Two electrons in an oblate quantum dot

Two electrons in a trap with frequencies 1, 1 and 2.5 have the relative Hamiltonian H = p² + ¼[x² + y² + 6.25z²] + λ/r on ℝ³, in oscillator units, with λ = 9. E₁ ≤ E₂ ≤ … are its triplet levels that are even in z, with angular momentum 1 about that axis.

Bounds, including ρ, are rounded outwards (lower ones down, upper ones up). Gaps come from the printed numbers.

At λ = 0, the levels 2.5(i + ½) + (j + 1), with i even and j = 1, 3, …, begin with 3.25 at (0, 1), 5.25 at (0, 3), 7.25 at (0, 5), 8.25 at (2, 1), 9.25 at (0, 7), 10.25 at (2, 3), 11.25 at (0, 9) and 12.25 at (2, 5). The tangent 9/r ≥ 13.5/2.89 − 4.5r²/2.89³ takes 0.7457 off each squared trap frequency, leaving modes 2.3461 and 0.5043. So E₁ ≥ 6.852 from 4.6713 + 0.5 × 2.3461 + 2 × 0.5043 and E₂ ≥ 7.861 from 4.6713 + 0.5 × 2.3461 + 4 × 0.5043.

Trial functions are rᵏ Y(l, m = 1) exp(−0.4r²), with θ the angle from the z axis and |l| ≤ k ≤ D. H sends rᵏ to [l(l + 1) − k(k + 1)]rᵏ⁻² + λrᵏ⁻¹ + (1.6k + 2.4)rᵏ + (−0.39 + 1.3125 cos²θ)rᵏ⁺², and between l = 1, 3 and 5, cos²θ has diagonal 1/5, 7/15, 19/39 and couplings √(8/175) and √(40/693).

Levels rise with λ, and if Eₙ₊₁ ≥ ρ, a state with mean η < ρ and variance σ² proves Eₙ ≥ η − σ²/(ρ − η). So start from E₈ ≥ 12.25, and raise λ while the Ritz value of E₇ (D = 28) stays under that.
λ | Ritz values just below η | η − σ²/(ρ − η) | from here on
2.5 | 8.32, 9.37, 10.24, 11.23 | 12.1838 − (3.8×10⁻⁶)/(12.25 − 12.1838) | E₇ ≥ 12.183
4.75 | 7.40, 9.23, 10.30, 11.10 | 12.0711 − (2.1×10⁻⁷)/(12.183 − 12.0711) | E₆ ≥ 12.071
7.25 | 6.63, 8.39, 10.18, 11.27 | 12.0069 − (8.2×10⁻⁷)/(12.071 − 12.0069) | E₅ ≥ 12.006
9 | 7.30, 9.05, 10.82 | 11.9092 − (2.9×10⁻⁸)/(12.006 − 11.9092) | E₄ ≥ 11.909

At λ = 9, take ρ = 11.909. On the lowest three Ritz vectors, each negative eigenvalue μ of H − ρ against (H − ρ)² gives one of Lehmann's lower bounds ρ + 1/μ, from E₃ down. E₁'s gap is relative to its Coulomb shift 4.05.
D | functions | E₃ | E₂ | E₁ | σ² for E₁ | gap | time
4 | 6 | [8.08, 13.28] | [6.25, 10.37] | ≤ 7.577 | 1.4 | – | 9 ms
6 | 12 | [8.99, 12.03] | [7.24, 9.45] | ≤ 7.355 | 0.43 | – | 10 ms
8 | 20 | [9.26, 11.28] | [7.33, 9.15] | [6.33, 7.31] | 0.094 | 24% | 10 ms
12 | 42 | [10.48, 10.85] | [9.030, 9.050] | [7.29913, 7.29962] | 0.0021 | 0.012% | 20 ms
16 | 72 | [10.802, 10.817] | [9.04666, 9.04702] | [7.2994920, 7.2994977] | 2.6×10⁻⁵ | 0.00014% | 40 ms
24 | 156 | [10.8160120, 10.8160166] | [9.046969124, 9.046969175] | [7.299496600, 7.299496601] | 1.7×10⁻⁹ | 2.5×10⁻⁸% | 0.11 s
For E₁ alone, ρ = 7.861 would have served too. E₁'s trial state has weights 0.7670, 0.1939, 0.0340, 0.0046, 0.0005 in l = 1, 3, 5, 7, 9, and under 0.0001 in each other l.